15 free fermions in a polyomino of 16 squares

· · A B C
D E F G H
I J K L ·
M N O P ·

A to P are unit squares. Spinless fermions fill the lowest 15 levels λₙ of the continuum −∇² in their union, which has hard walls. Bound each level and the total energy. Is Weyl's two-term formula a bound?

Bounds are rounded outwards (lower ones down, upper ones up). Gaps and percentages come from the printed numbers.

With area 16, the Li–Yau bound on the sum is 2π×15²/16 ≥ 88.35. Cutting the region into rectangles, and freeing each side that isn't entirely wall, lowers every level. A rectangle's levels are π² times the sum of (half-waves/length)² along x and y:

piece | size | hard on | levels/π²
ABCFGH | 3×2 | right, top | (1/6)² + (1/4)² = 13/144; (1/2)² + (1/4)² = 5/16; (1/6)² + (3/4)² = 85/144; (5/6)² + (1/4)² = 109/144; (1/2)² + (3/4)² = 13/16; (5/6)² + (3/4)² = 181/144; too high: (7/6)² + (1/4)² = 205/144
DEIJMN | 2×3 | left, bottom, top | (1/4)² + (1/3)² = 25/144; (1/4)² + (2/3)² = 73/144; (3/4)² + (1/3)² = 97/144; (3/4)² + (2/3)² = 145/144; (1/4)² + 1 = 17/16; too high: (3/4)² + 1 = 25/16
KLOP | 2×2 | right, bottom | (1/4)² + (1/4)² = 1/8; (1/4)² + (3/4)² = 5/8; (3/4)² + (1/4)² = 5/8; (3/4)² + (3/4)² = 9/8; too high: (1/4)² + (5/4)² = 13/8

Hard partitions raise every level:

piece | size | levels/π²
AB | 2×1 | (1/2)² + 1 = 5/4; too high: 1 + 1 = 2
CH | 1×2 | 1 + (1/2)² = 5/4; too high: 1 + 1 = 2
DEFGIJKLMNOP | 4×3 | (1/4)² + (1/3)² = 25/144; (1/2)² + (1/3)² = 13/36; (1/4)² + (2/3)² = 73/144; (3/4)² + (1/3)² = 97/144; (1/2)² + (2/3)² = 25/36; (3/4)² + (2/3)² = 145/144; (1/4)² + 1 = 17/16; 1 + (1/3)² = 10/9; (1/2)² + 1 = 5/4; 1 + (2/3)² = 13/9; (3/4)² + 1 = 25/16; (5/4)² + (1/3)² = 241/144; (1/4)² + (4/3)² = 265/144; too high: 1 + 1 = 2

Crouzeix–Raviart levels μₙ on triangles of diameter at most h give 1/λₙ ≤ 1/μₙ + (0.1893h)² (Liu). This proves λ₁₈ ≥ 18.3, which lets the Lehmann–Goerisch method turn 17 piecewise polynomial Ritz functions into lower bounds. Level by level, there are four lower bounds and two upper ones:

n | ≥ cut | ≥ enclosing 5×4 box | ≥ Liu | ≥ Lehmann | ≤ Ritz | ≤ partitioned
1 | 0.89 | 1.01 | 1.50 | 1.51385 | 1.51386 | 1.72
2 | 1.23 | 2.19 | 2.80 | 2.82344 | 2.82346 | 3.57
3 | 1.71 | 2.86 | 3.92 | 3.94419 | 3.94420 | 5.01
4 | 3.08 | 4.04 | 4.97 | 5.00838 | 5.00839 | 6.65
5 | 5.00 | 4.16 | 6.37 | 6.42358 | 6.42360 | 6.86
6 | 5.82 | 5.94 | 6.73 | 6.77630 | 6.77631 | 9.94
7 | 6.16 | 6.02 | 7.55 | 7.62240 | 7.62242 | 10.49
8 | 6.16 | 6.93 | 9.42 | 9.52686 | 9.52689 | 10.97
9 | 6.64 | 7.13 | 10.25 | 10.34698 | 10.34704 | 12.34
10 | 7.47 | 8.78 | 10.70 | 10.79775 | 10.79781 | 12.34
11 | 8.01 | 9.10 | 11.77 | 11.89112 | 11.89120 | 12.34
12 | 9.93 | 10.26 | 12.43 | 12.57972 | 12.57980 | 14.26
13 | 10.48 | 10.48 | 13.18 | 13.35806 | 13.35817 | 15.43
14 | 11.10 | 11.44 | 14.51 | 14.71921 | 14.71939 | 16.52
15 | 12.40 | 11.86 | 15.62 | 15.85412 | 15.85468 | 18.17

Below, bracketing sums the cut and partitioned columns, and the finer Liu row and the last row sum theirs. The other rows are separate runs. Rows with a polynomial degree use Lehmann–Goerisch and Ritz, on meshes that are plain or graded towards the re-entrant corners. Liu's totals are compared with the last upper bound.

method | size | total ≥ | total ≤ | gap/upper | time
bracketing | 3 and 3 pieces | 96 | 157 | 39% | –
Liu, h = 0.50 | 366 edges | 114.5 | – | 14% | 50 ms
Liu, h = 0.13 | 6072 edges | 131.7 | – | 1.1% | 0.8 s
degree 2 | 111 functions | no bound, as Ritz value 17 is 18.70 | 137.6 | – | 8 ms
degree 3 | 262 functions | 131.8 | 133.7 | 1.4% | 30 ms
degree 3, graded | 466 functions | 132.3 | 133.5 | 0.90% | 40 ms
degree 5, graded | 1916 functions | 133.1859 | 133.1873 | 0.0011% | 0.1 s

With perimeter 18, Weyl's (16λ − 18√λ)/(4π) = n − 1/2 gives 1.97, 3.19, 4.29, 5.35, 6.37, 7.37, 8.36, 9.33, 10.3, 11.2, 12.2, 13.1, 14.0, 15.0, 15.9. It is over 0.6% too high for n = 1, 2, 3, 4, 6, 7, 10, 11, 12, 13 and 14 and over 0.6% too low for n = 5 and 8, so it bounds the levels from neither side. Its total is 138.